Heat-bath dynamics of sequences of 5 letters with forbidden neighbours

Each site of an infinite chain holds one of a, b, c, d, e. There may be no string ad, ae, bb, cc, ce, da, dd, ea or ec. All allowed configurations have equal weight. At rate 1 each site is redrawn given all the others. Bound the generator's gap Δ in equilibrium.

All bounds are rounded outwards (lower ones down, upper ones up). The percentage width comes from the printed bounds.

Minus the generator is H = Σhᵢ, with projectors hᵢ = 1 − (conditional average over site i). In each context, with a dot for that site, the odds of a:b:c:d:e are
1:1:1:0:0 in a·a
1:0:1:0:0 in a·b b·a
1:1:0:0:0 in a·c c·a
0:1:1:0:0 in a·d d·a
1:0:1:1:1 in b·b
1:0:0:1:0 in b·c c·b
0:0:1:0:1 in b·d d·b
0:0:0:1:1 in b·e e·b
1:1:0:1:0 in c·c
0:1:0:1:0 in c·e e·c
0:1:1:0:1 in d·d
0:1:0:0:1 in d·e e·d
0:1:0:1:1 in e·e
Elsewhere its value is forced.
The moves connect all fillings of 2 or more sites, so only constants are invariant.

Path coupling gives Δ ≥ κ if a one-site difference between two copies always heals faster, by κ, than it spreads. The same update rule extends to forbidden configurations, so the copies may pass through those. The difference heals at rate 1, and spreads at the total variation by which it shifts a neighbour's law. When the site beyond is a, b, c, d, e, that is:
difference | either side | worst total
a/b | 1/3, 1/2, 1/2, 1/2, 1 | 2
a/c | 1/3, 1/2, 1/3, 1/2, 1/2 | 1
a/d | 1/3, 1/2, 1/2, 1/3, 1/2 | 1
a/e | 2/3, 1, 1/2, 1/2, 2/3 | 2
b/c | 1/2, 1/2, 1/3, 1, 1/2 | 2
b/d | 1/2, 1/2, 1, 1/3, 1/2 | 2
b/e | 1, 1/2, 1/2, 1/2, 1/3 | 2
c/d | 1/2, 1, 2/3, 2/3, 1/2 | 2
c/e | 1/2, 1/2, 1/3, 1/2, 1/3 | 1
d/e | 1/2, 1/2, 1/2, 1/3, 1/3 | 1
So κ = 1 − 2 = −1, which fails.

H² is H plus anticommutators, and only nearby ones can be negative. They obey {hᵢ,hⱼ} ≥ −c(hᵢ + hⱼ), with c the largest canonical correlation below 1 between the two sites, given the rest. The leading cases, one for each nonzero value:
context | joint weights | c²
a··a | [[1,1,1,0,0], [1,0,1,0,0], [1,1,0,0,0], [0,0,0,0,0], [0,0,0,0,0]] | (36x − 1)(4x − 1) = 0, x = 1/4
a··d | [[0,1,1,0,0], [0,0,1,0,1], [0,1,0,0,0], [0,0,0,0,0], [0,0,0,0,0]] | 16x² − 12x + 1 = 0, x = (3 + √5)/8
b··b | [[1,0,1,0,0], [0,0,0,0,0], [1,0,0,1,0], [0,0,1,0,1], [0,0,0,1,1]] | 1/2
So c ≤ 0.81: H² ≥ (1 − 2c)H has coefficient −0.62 and fails.

The transfer matrix on a, b, c, d, e is [[1,1,1,0,0], [1,0,1,1,1], [1,1,0,1,0], [0,1,1,0,1], [0,1,0,1,1]]. From x(x² − 2)(x² − 2x − 4) = 0 its top eigenvalue is 1 + √5, with eigenvector (1, 1.236, 1, 1, 1). Unrounded, these give P(aa) = 0.0559, P(ab) = 0.0691, P(ac) = 0.0559, P(ba) = 0.0691, P(bc) = 0.0691, P(bd) = 0.0691, P(be) = 0.0691, P(ca) = 0.0559, P(cb) = 0.0691, P(cd) = 0.0559, P(db) = 0.0691, P(dc) = 0.0559, P(de) = 0.0559, P(eb) = 0.0691, P(ed) = 0.0559, P(ee) = 0.0559.

Upper bounds. A test function Σₓe^(ikx)uₓ gives Δ ≤ f/S, its Dirichlet form over its variance, per site. Below, [w] is 1 where the string w occurs and 0 elsewhere. For u = [b] at k = π, f sums probability × rate × |change|² over one direction of each move that contributes: a(b→a)a 0.0173 × 1/3 × 1; a(b→a)c 0.0173 × 1/2 × 1; a(c→b)a 0.0173 × 1/3 × 1; a(c→b)d 0.0173 × 1/2 × 1; c(b→a)a 0.0173 × 1/2 × 1; c(b→a)c 0.0173 × 1/3 × 1; c(d→b)c 0.0173 × 1/3 × 1; c(d→b)e 0.0173 × 1/2 × 1; d(c→b)a 0.0173 × 1/2 × 1; d(c→b)d 0.0173 × 1/3 × 1; d(e→b)d 0.0173 × 1/3 × 1; d(e→b)e 0.0173 × 1/2 × 1; e(d→b)c 0.0173 × 1/2 × 1; e(d→b)e 0.0173 × 1/3 × 1; e(e→b)d 0.0173 × 1/2 × 1; e(e→b)e 0.0173 × 1/3 × 1. S is the Fourier sum of the covariances at all distances, and both come from unrounded values. The best few distinct bounds from each length of string, with k the best multiple of π/2 or π/3 for each u:
u | mean | covariance at distance 0, 1, … | k | S | f | Δ ≤
[b] | 0.276 | 0.200, −0.0764, 0.0292 | π | 0.447 | 0.115 | 0.258
[a] − [b] | −0.0955 | 0.448, −0.0914, 0.0629 | π | 0.808 | 0.276 | 0.342
[a] − [e] | 0 | 0.362, 0.112, 0.0691 | 0 | 0.809 | 0.219 | 0.271
[b] − [c] | 0.0955 | 0.448, −0.147, 0.0629 | π | 0.946 | 0.276 | 0.292
[ab] | 0.0691 | 0.0643, −0.00477, 0.00182 | π | 0.07977 | 0.06994 | 0.877
[cd] | 0.0559 | 0.0528, −0.00313, 0.00221 | π | 0.06823 | 0.06166 | 0.904
Optimizing u on 2, 3, 4 sites (11, 36, 116 parameters, 0.07 s) gives Δ ≤ 0.237, 0.217, 0.211 at k = 0, π, π.

Lower bounds. Let εₘ be the least nonzero level of m consecutive terms with the worst fixed boundary. Terms more than 1 apart commute, so their products are ≥ 0, and ‖h‖ ≤ 1. Squaring the block and adding its translates, as Knabe did, then gives Δ ≥ (mεₘ − 1)/(m − 1). Gosset and Mozgunov's weights j(m + 1 − j) on the terms give (35/32)(ε₅ − 1/7) at m = 5. A semidefinite program also finds a γ for which H² − γH splits into positive m-term pieces and positive distant products, so Δ ≥ γ.
m | largest matrix | εₘ ≥ | that boundary | Knabe | Gosset–Mozgunov | unknowns in the program | γ | seconds
2 | 8 | 0.1909 | a…d | none | none | 34 | fails (≈ −0.58) | 0.05
3 | 32 | 0.1844 | a…e | none | none | 500 | 0.112 | 0.3
4 | 96 | 0.2052 | a…d | none | 0.00619 | 5760 | 0.195 | 41
5 | 320 | 0.2095 | a…e | 0.0118 | 0.0728 | – | not run | 0.7

So 0.195 ≤ Δ ≤ 0.211, a width of 7.6% of the upper bound.